Inner projections for two particles on a sphere, with Lorentzian repulsion

Two spin-½ fermions on the surface of a sphere in ℝ³ have H = −½(∇₁² + ∇₂²) + V, with V = 5/(1 + r²) along the chord r, for unit radius. E is the lowest level of symmetry ³Dᵉ, whose states are functions of r times x₁y₁ − x₂y₂.

Bounds are rounded outwards (lower ones down, upper ones up). Gaps come from the printed numbers.

Write the state as f(r) times the free state with orbital momenta 0 and 2. On f, H = 3 + K + V, and means ⟨…⟩ have the weight r³(4 − r²) on [0, 2]. Here Krᵏ = ¼k(k + 6) rᵏ − k(k + 2) rᵏ⁻², so Kr² = −8 + 4r² and Kr³ = −15r + (27/4)r³. Its levels are 0, 4, 10, … ⟨Krᵏ⟩ = 0 and ⟨r⟩ = 48/35 give ⟨r²⟩ = 2, ⟨r³⟩ = 64/21, ⟨r⁴⟩ = 24/5, ⟨r⁵⟩ = 256/33, ⟨r⁶⟩ = 64/5, ⟨r⁷⟩ = 3072/143 and ⟨r⁸⟩ = 256/7.

Schwarz's inequality gives V ≥ |g⟩⟨g|/⟨g²/V⟩ for any g. Choosing g = (K − ε)f makes this weaker repulsion solvable: it lifts as many of K's levels above ε as the quadratic form G = ⟨fg⟩ + ⟨g²/V⟩ has negative directions. Try f = 1, with Kf = 0 and 1/V = (1 + r²)/5:
⟨(1 + r²)f²⟩ = ⟨1 + r²⟩ = 1 + 2 = 3.
So G = (3/5)ε² − ε, negative from 0 to 1.667. Hence E − 3 ≥ 1.666.

At ε = 1.761, one level must be lifted:
f = 1 + 0.4r² − 0.073r³
g = −4.961 + 1.095r + 0.8956r² − 0.364197r³
⟨fg⟩ ≈ ⟨−4.961 + 1.095r − 1.0888r² + 0.435956r³ + 0.278305r⁴ − 0.2110576r⁵ + 0.02658638r⁶⟩ ≈ −4.26938
⟨g²/V⟩ ≈ ⟨4.922304 − 2.172918r + 3.384881r² − 1.057933r³ − 1.536522r⁴ + 0.9845154r⁵ + 0.02742948r⁶ − 0.1304699r⁷ + 0.02652789r⁸⟩ ≈ 4.26847.
G ≈ −0.00091 < 0, so E − 3 ≥ 1.761. Bazley's projection on 1, 2, 4, 8 and 16 of K's eigenfunctions gives 1.666, 1.7562, 1.761402, 1.761457653 and 1.761457669.

Building f from the first n of 1, r², r³, …, with Rayleigh–Ritz in the same, encloses E − 3. Gaps are relative to V's shift of this level, about 1.76.
n | lower | upper | gap | time
2 | 1.7562 | 1.7629 | 0.38% | 10 ms
3 | 1.76136 | 1.76147 | 0.0063% | 40 ms
4 | 1.7614540 | 1.7614580 | 0.00023% | 10 ms
6 | 1.76145750 | 1.76145768 | 1.0×10⁻⁵% | 20 ms
8 | 1.76145766810 | 1.76145766906 | 5.5×10⁻⁸% | 40 ms
So, with Bazley's lower bound, 4.761457669 ≤ E ≤ 4.76145766906.